Ground state of 13 particles with the inverse-cube repulsion 1/r³ in a 3D harmonic trap

13 identical classical particles move in 3 dimensions, each with the energy U = ρ²/2 at distance ρ from the centre. Each of the 78 pairs adds v = 1/r³, with r the straight-line distance. Enclose the lowest energy E₀ over all configurations.

Bounds, including the cost of any other n, are rounded outwards (lower ones down, upper ones up). Gaps come from the printed bounds, and shares of the gap are rounded so that they add up.

The tangent in r² at r = 2.09 gives v ≥ 0.27384 − 0.037615r² (rounded outwards). As Σ_pairs r² ≤ 13 Σρ², each particle is left with U − 0.488995ρ² ≥ 0, and E₀ ≥ 21.35.

The best of 600 numerical descents (point group Ih), with its particles grouped by ρ, and with distances and energies from the unrounded positions:
particles | ρ | nearest r | ΣU | Σv within
1 | 0 | 1.62 | 0 | 0
12 | 1.62 | 1.62 | 15.74902 | 7.67754
Pairs between rows add 2.82181. The total, verified and rounded up, gives E₀ ≤ 26.2484.

Let K(x, x′) = Σ_m K_m(ρ, ρ′) P_m(cos γ), with Legendre polynomials of the angle γ at the centre. If each K_m is a positive semidefinite form in a few functions of ρ, then Σ_ij K, with i = j included, is a sum of squares. Subtracting it and sharing the one-body terms among the pairs gives E₀ ≥ 78 min [v − 2K(x, x′) + W(x) + W(x′)] with W = [U − K(x, x)]/12. With functions adapted to the trial configuration above, a semidefinite program picks K at sampled positions, and the minimum is then bounded rigorously on small cells, and far out by the growth of U. Its dual, the relaxed optimum, is a pair distribution that no configuration need have. The table gives its (uncertified) particle count and mean ρ in zones cut midway between the rows above. Gaps are relative to 13a|v′(a)| = 9.17, with a = 1.62 the median nearest distance.
functions for m = 0, 1, … | relaxed optimum | lower bound | gap | seconds
3 1 1 | 0.88 at 0.24, 12.12 at 1.45 | 23.05 | 35% | 5.5
4 2 1 1 1 | 0.02 at 0.42, 12.98 at 1.45 | 25.01 | 14% | 5.4
4 2 2 2 1 1 | 1 at ≈0, 12 at 1.62 | 26.2414 | 0.076% | 6.6
5 3 3 2 2 1 1 1 | 0.99 at 0.02, 12.01 at 1.62 | 26.2438 | 0.050% | 7.3
6 4 3 3 2 2 2 1 1 0 1 0 1 | 1 at 0.02, 12 at 1.62 | 26.2435 | 0.053% | 9.3
Where the bound falls, the larger basis gained less than was lost in solving and verifying.

A harmonic costs nothing on a thin shell where its own sum vanishes. On the trial's largest row, the unrounded angles give Σ_ij P_m(cos γ) = 0, 0, 0, 0, 0, 63.36, 0 for m = 1 to 7. Of the best kernel's gap of 0.0046 (with shares from unrounded values), under 1% is the trial's Σ_ij K. Passing from sampled positions to whole cells loses 44%, and the rest is pairs above the minimum.

The number n of particles with ρ < 0.8125 is 1 in the trial and 0.99 in the best kernel's relaxed optimum. Once n is fixed, pairs with two, one or no particles there can have separate minima. For n = 1 a new kernel gives 12 × 0.3380336 + 66 × 0.3361754 ≥ 26.2439. One more kernel is made for n = 0 and one for n = 2 to 13 together (22 s in all), and each n takes the best bound from any kernel, the earlier ones included:
n | E, at least
0 | 26.4865
1 | 26.2439
2 | 26.5378
3 | 26.8425
4 to 13 | 27.1336
Every ground state thus has n = 1, and any other n costs at least 0.23 more. In all, 26.2439 ≤ E₀ ≤ 26.2484, a gap of 0.049% against the tangent's 53%.